How low can the energy of PtF₆ go?

132 nonrelativistic electrons move in the continuum among 7 fixed point nuclei: one of charge 78 and six of charge 9. All Coulomb terms are included. E is the infimum of the ground-state energy, in hartrees, over all positions of the nuclei at which balls around them don't overlap, of radius 1.4 bohr for Pt and 1 bohr for F. Bound it by hand.

Final and intermediate bounds are rounded outwards (lower ones down, upper ones up) unless marked ≈, with the constant K rounded down. Gaps come from the printed bounds.

1. The united atom. Drop every repulsion, and give a nucleus of charge Z the share Z/132 of the kinetic energy. The Hamiltonian becomes an average of bare atoms of charge 132, whose shells fill as 2, 8, 18, 32, 50, 22:
E ≥ −8712·(2 + 8/4 + 18/9 + 32/16 + 50/25 + 22/36) ≥ −92450.

2. The nearest nucleus. The potential is linear in each nuclear charge, so at worst each is 0 or 78. By Baxter's inequality the whole potential energy is at least −Σ 157/dᵢ, where dᵢ is electron i's distance from the nearest nucleus. The kinetic energy at density ρ is at least K∫ρ^(5/3) (Lieb–Thirring), with K = 2.23 (Frank, Hundertmark, Jex and Nam), and Kρ^(5/3) − Wρ ≥ −cW₊^(5/2) with c = 0.4(0.6/K)^(3/2). Here c ≤ 0.0559. For W = 157/d − 157/0.09, ∫W₊^(5/2) ≤ 7·(5π²/4)·157^(5/2)·√0.09 ≤ 8002000, so
E ≥ −0.0559·8002000 − 132·157/0.09 ≥ −677580.

3. Neutral balls. By Lieb and Oxford, Σ 1/rᵢⱼ averages at least the Hartree energy D less 1.68∫ρ^(4/3). Since 1.68ρ^(4/3) ≤ 0.08ρ^(5/3) + 0.84²ρ/0.08, that costs 0.84²·132/0.08 ≤ 1165 and leaves K = 2.15, with c ≤ 0.0590. Replace D by its tangent at a set of spherical clouds, each of which screens one nucleus to W = Z(1 − r/R)²/r within a radius R that fits in its ball. By Newton's theorem the clouds' mutual energy cancels the nuclear repulsion. Each cloud's own energy is 2Z²/(3R), and ∫W^(5/2) = (2048π/693)Z^(5/2)√R.
Pt, with R = 0.42: 2·78²/(3·0.42) + 0.0590·(2048π/693)·78^(5/2)·√0.42 ≤ 28740
F, with R = 0.87: 2·9²/(3·0.87) + 0.0590·(2048π/693)·9^(5/2)·√0.87 ≤ 186.3
So E ≥ −28740 − 6·186.3 − 1165 ≥ −31030.

4. Separate atoms as the trial state. For this bound, take the fillings 1s² 2p⁶ 2s² 3d¹⁰ 3s² 3p⁶ 4f¹⁴ 4s² 4p⁶ 4d¹⁰ 5g¹⁸ and 1s² 2p⁶ 2s¹, which needn't be the atom's own. Average over determinants and drop exchange. By Newton's theorem each pair repels by at most ⟨1/r⟩ of its later member, so each subshell sees a point charge Z* and can be hydrogenic. Within a nodeless one there is a further factor 1 − C(4n, 2n)/16ⁿ, at most 5/8 for 1s, 0.73 for 2p, 0.78 for 3d, 0.81 for 4f and 0.83 for 5g. Some combination of hydrogenic 3d and 4d is orthogonal to the 3d already chosen, and serves as 4d with energy at most −Z*²/32; likewise for 2s, 3s, 3p, 4s and 4p.
Pt 1s²: Z* = 78 − 5/16 = 77.6875, energy −2·77.6875²/2 ≤ −6035
Pt 2p⁶: Z* = 78 − 2 − 2.5·0.73 = 74.175, energy −6·74.175²/8 ≤ −4126
Pt 2s²: Z* = 78 − 8 − 0.5 = 69.5, energy −2·69.5²/8 ≤ −1207
Pt 3d¹⁰: Z* = 78 − 10 − 4.5·0.78 = 64.49, energy −10·64.49²/18 ≤ −2310
Pt 3s²: Z* = 78 − 20 − 0.5 = 57.5, energy −2·57.5²/18 ≤ −367
Pt 3p⁶: Z* = 78 − 22 − 2.5 = 53.5, energy −6·53.5²/18 ≤ −954
Pt 4f¹⁴: Z* = 78 − 28 − 6.5·0.81 = 44.735, energy −14·44.735²/32 ≤ −875
Pt 4s²: Z* = 78 − 42 − 0.5 = 35.5, energy −2·35.5²/32 ≤ −78
Pt 4p⁶: Z* = 78 − 44 − 2.5 = 31.5, energy −6·31.5²/32 ≤ −186
Pt 4d¹⁰: Z* = 78 − 50 − 4.5 = 23.5, energy −10·23.5²/32 ≤ −172
Pt 5g¹⁸: Z* = 78 − 60 − 8.5·0.83 = 10.945, energy −18·10.945²/50 ≤ −43
F 1s²: Z* = 9 − 5/16 = 8.6875, energy −2·8.6875²/2 ≤ −75.47
F 2p⁶: Z* = 9 − 2 − 2.5·0.73 = 5.175, energy −6·5.175²/8 ≤ −20.08
F 2s¹: Z* = 9 − 8 = 1, energy −1²/8 ≤ −0.12
Adding the atoms, E ≤ −16353 − 6·95.67 ≤ −16920.

Result: −31030 ≤ E ≤ −16920. Relative to the trial state's total binding, 16920, the gaps are 446% (united atom), 3905% (Baxter and Lieb–Thirring) and 83.4% (neutral balls). Step 1 isn't extensive: for 5 copies of PtF₆ the united atom gives −217800·(2 + 8/4 + 18/9 + 32/16 + 50/25 + 72/36 + 98/49 + 128/64 + 162/81 + 90/100) ≈ −4116000, below step 2's −3387900.